A ground-state mean from energy bounds: an Ising model with Dzyaloshinskii–Moriya terms on an open chain of three sites

Each site has a spin ½ with Pauli matrices X, Y, Z, and a string is a product of these. Enclose ⟨O⟩ in any ground state, for
  (a) H = Z₁Z₂ + Z₂Z₃ + 2X₁Z₂ − 2Z₁X₂ + X₂Z₃ − Z₂X₃
    O = Z₁X₂
  (b) H = −Z₁Z₂ − Z₂Z₃ + 2X₁Z₂ − 2Z₁X₂ + 2X₂Z₃ − 2Z₂X₃
    O = −X₁Z₂ − X₂Z₃
  (c) H = Z₁Z₂ + Z₂Z₃ + 2X₁Z₂ − 2Z₁X₂ + 2X₂Z₃ − 2Z₂X₃
    O = −X₁Z₂ − X₂Z₃

Bounds are rounded outwards (lower ones down, upper ones up). Percentages come from the rounded numbers as printed.

(a) For an upper bound, take the state (unnormalized, with Z = 1 on ↑):
  3|↑↑↑⟩ + 7|↑↓↑⟩ − 2|↑↓↓⟩ − 6|↓↑↑⟩ − 2|↓↑↓⟩ + 7|↓↓↑⟩ − |↓↓↓⟩ on sites 1, 2 and 3, with ⟨X₁Z₂⟩ = −69/76, ⟨Z₁X₂⟩ = 61/76, ⟨Z₁Z₂⟩ = −17/76, ⟨X₂Z₃⟩ = −23/76, ⟨Z₂X₃⟩ = 33/76, ⟨Z₂Z₃⟩ = −13/38
This gives ⟨H⟩ = −17/76 − 13/38 + 2·(−69/76) − 2·(61/76) − 23/76 − 33/76 = −359/76 ≤ −4.7236.

If K = H + λO has ⟨K⟩ ≥ L in every state, then in a ground state λ⟨O⟩ is at least L minus the trial energy.

For λ = 1, K = Z₁Z₂ + Z₂Z₃ + 2X₁Z₂ − Z₁X₂ + X₂Z₃ − Z₂X₃. On any set of mutually anticommuting strings P, Σ⟨P⟩² ≤ 1, because the operator Σ⟨P⟩P has the mean Σ⟨P⟩² and squares to that same number. These inequalities can be added with weights. The weighted sets
  3 × {Z₁Z₂, X₁Z₂, X₂Z₃}
  2 × {Z₂Z₃, Z₁X₂, Z₂X₃}
add up to 3⟨Z₁Z₂⟩² + 2⟨Z₂Z₃⟩² + 3⟨X₁Z₂⟩² + 2⟨Z₁X₂⟩² + 3⟨X₂Z₃⟩² + 2⟨Z₂X₃⟩² ≤ 5. By Cauchy–Schwarz, with each squared coupling divided by its coefficient in that sum,
  ⟨K⟩² ≤ 5·(1/3 + 1/2 + 4/3 + 1/2 + 1/3 + 1/2) = 35/2,
so ⟨O⟩ ≥ (−√(35/2) + 4.7236) ≥ 0.540.

For λ = −4, K = Z₁Z₂ + Z₂Z₃ + 2X₁Z₂ − 6Z₁X₂ + X₂Z₃ − Z₂X₃. The weighted sets
  1 × {Z₁Z₂, Z₁X₂}
  2 × {Z₁Z₂, X₁Z₂, X₂Z₃}
  4 × {Z₂Z₃, Z₁X₂, Z₂X₃}
add up to 3⟨Z₁Z₂⟩² + 4⟨Z₂Z₃⟩² + 2⟨X₁Z₂⟩² + 5⟨Z₁X₂⟩² + 2⟨X₂Z₃⟩² + 4⟨Z₂X₃⟩² ≤ 7. By Cauchy–Schwarz,
  ⟨K⟩² ≤ 7·(1/3 + 1/4 + 4/2 + 36/5 + 1/2 + 1/4) = 1106/15,
so ⟨O⟩ ≤ (√(1106/15) − 4.7236)/4 ≤ 0.966.

Hence 0.540 ≤ ⟨O⟩ ≤ 0.966, which is 21% of [−1, 1]. Numerically (uncertified) ⟨O⟩ ≈ 0.789.

(b) For an upper bound, take the state:
  |↑↑↑⟩ − 4|↑↑↓⟩ + 3|↑↓↑⟩ − 6|↑↓↓⟩ − 5|↓↑↑⟩ + 7|↓↓↑⟩ − 7|↓↓↓⟩ on sites 1, 2 and 3, with ⟨X₁Z₂⟩ = −136/185, ⟨Z₁X₂⟩ = 124/185, ⟨Z₁Z₂⟩ = 9/37, ⟨X₂Z₃⟩ = −112/185, ⟨Z₂X₃⟩ = 126/185, ⟨Z₂Z₃⟩ = 1/5
This gives ⟨H⟩ = −9/37 − 1/5 + 2·(−136/185) − 2·(124/185) + 2·(−112/185) − 2·(126/185) = −1078/185 ≤ −5.8270.

For λ = 1, K = −Z₁Z₂ − Z₂Z₃ + X₁Z₂ − 2Z₁X₂ + X₂Z₃ − 2Z₂X₃. The weighted sets
  3 × {Z₁Z₂, X₁Z₂, X₂Z₃}
  5 × {Z₂Z₃, Z₁X₂, Z₂X₃}
add up to 3⟨Z₁Z₂⟩² + 5⟨Z₂Z₃⟩² + 3⟨X₁Z₂⟩² + 5⟨Z₁X₂⟩² + 3⟨X₂Z₃⟩² + 5⟨Z₂X₃⟩² ≤ 8. By Cauchy–Schwarz,
  ⟨K⟩² ≤ 8·(1/3 + 1/5 + 1/3 + 4/5 + 1/3 + 4/5) = 112/5,
so ⟨O⟩ ≥ (−√(112/5) + 5.827) ≥ 1.094.

For λ = −4, K = −Z₁Z₂ − Z₂Z₃ + 6X₁Z₂ − 2Z₁X₂ + 6X₂Z₃ − 2Z₂X₃. The weighted sets
  3 × {Z₁Z₂, X₁Z₂, X₂Z₃}
  1 × {Z₂Z₃, Z₁X₂, Z₂X₃}
add up to 3⟨Z₁Z₂⟩² + ⟨Z₂Z₃⟩² + 3⟨X₁Z₂⟩² + ⟨Z₁X₂⟩² + 3⟨X₂Z₃⟩² + ⟨Z₂X₃⟩² ≤ 4. By Cauchy–Schwarz,
  ⟨K⟩² ≤ 4·(1/3 + 1 + 36/3 + 4 + 36/3 + 4) = 400/3,
so ⟨O⟩ ≤ (√(400/3) − 5.827)/4 ≤ 1.431.

Hence 1.094 ≤ ⟨O⟩ ≤ 1.431, which is 8.4% of [−2, 2]. Numerically ⟨O⟩ ≈ 1.364.

(c) For an upper bound, take the state:
  4|↑↑↓⟩ − 6|↑↓↑⟩ + 6|↑↓↓⟩ + 4|↓↑↑⟩ − 6|↓↓↑⟩ + 3|↓↓↓⟩ on sites 1, 2 and 3, with ⟨X₁Z₂⟩ = −108/149, ⟨Z₁X₂⟩ = 96/149, ⟨Z₁Z₂⟩ = ⟨Z₂Z₃⟩ = −27/149, ⟨X₂Z₃⟩ = −96/149, ⟨Z₂X₃⟩ = 108/149
This gives ⟨H⟩ = −27/149 − 27/149 + 2·(−108/149) − 2·(96/149) + 2·(−96/149) − 2·(108/149) = −870/149 ≤ −5.8389.

For λ = 1, K = Z₁Z₂ + Z₂Z₃ + X₁Z₂ − 2Z₁X₂ + X₂Z₃ − 2Z₂X₃. The weighted sets
  3 × {Z₁Z₂, X₁Z₂, X₂Z₃}
  5 × {Z₂Z₃, Z₁X₂, Z₂X₃}
add up to 3⟨Z₁Z₂⟩² + 5⟨Z₂Z₃⟩² + 3⟨X₁Z₂⟩² + 5⟨Z₁X₂⟩² + 3⟨X₂Z₃⟩² + 5⟨Z₂X₃⟩² ≤ 8. By Cauchy–Schwarz,
  ⟨K⟩² ≤ 8·(1/3 + 1/5 + 1/3 + 4/5 + 1/3 + 4/5) = 112/5,
so ⟨O⟩ ≥ (−√(112/5) + 5.8389) ≥ 1.106.

For λ = −4, K = Z₁Z₂ + Z₂Z₃ + 6X₁Z₂ − 2Z₁X₂ + 6X₂Z₃ − 2Z₂X₃. The weighted sets
  3 × {Z₁Z₂, X₁Z₂, X₂Z₃}
  1 × {Z₂Z₃, Z₁X₂, Z₂X₃}
add up to 3⟨Z₁Z₂⟩² + ⟨Z₂Z₃⟩² + 3⟨X₁Z₂⟩² + ⟨Z₁X₂⟩² + 3⟨X₂Z₃⟩² + ⟨Z₂X₃⟩² ≤ 4. By Cauchy–Schwarz,
  ⟨K⟩² ≤ 4·(1/3 + 1 + 36/3 + 4 + 36/3 + 4) = 400/3,
so ⟨O⟩ ≤ (√(400/3) − 5.8389)/4 ≤ 1.428.

Hence 1.106 ≤ ⟨O⟩ ≤ 1.428, which is 8.1% of [−2, 2]. Numerically ⟨O⟩ ≈ 1.364.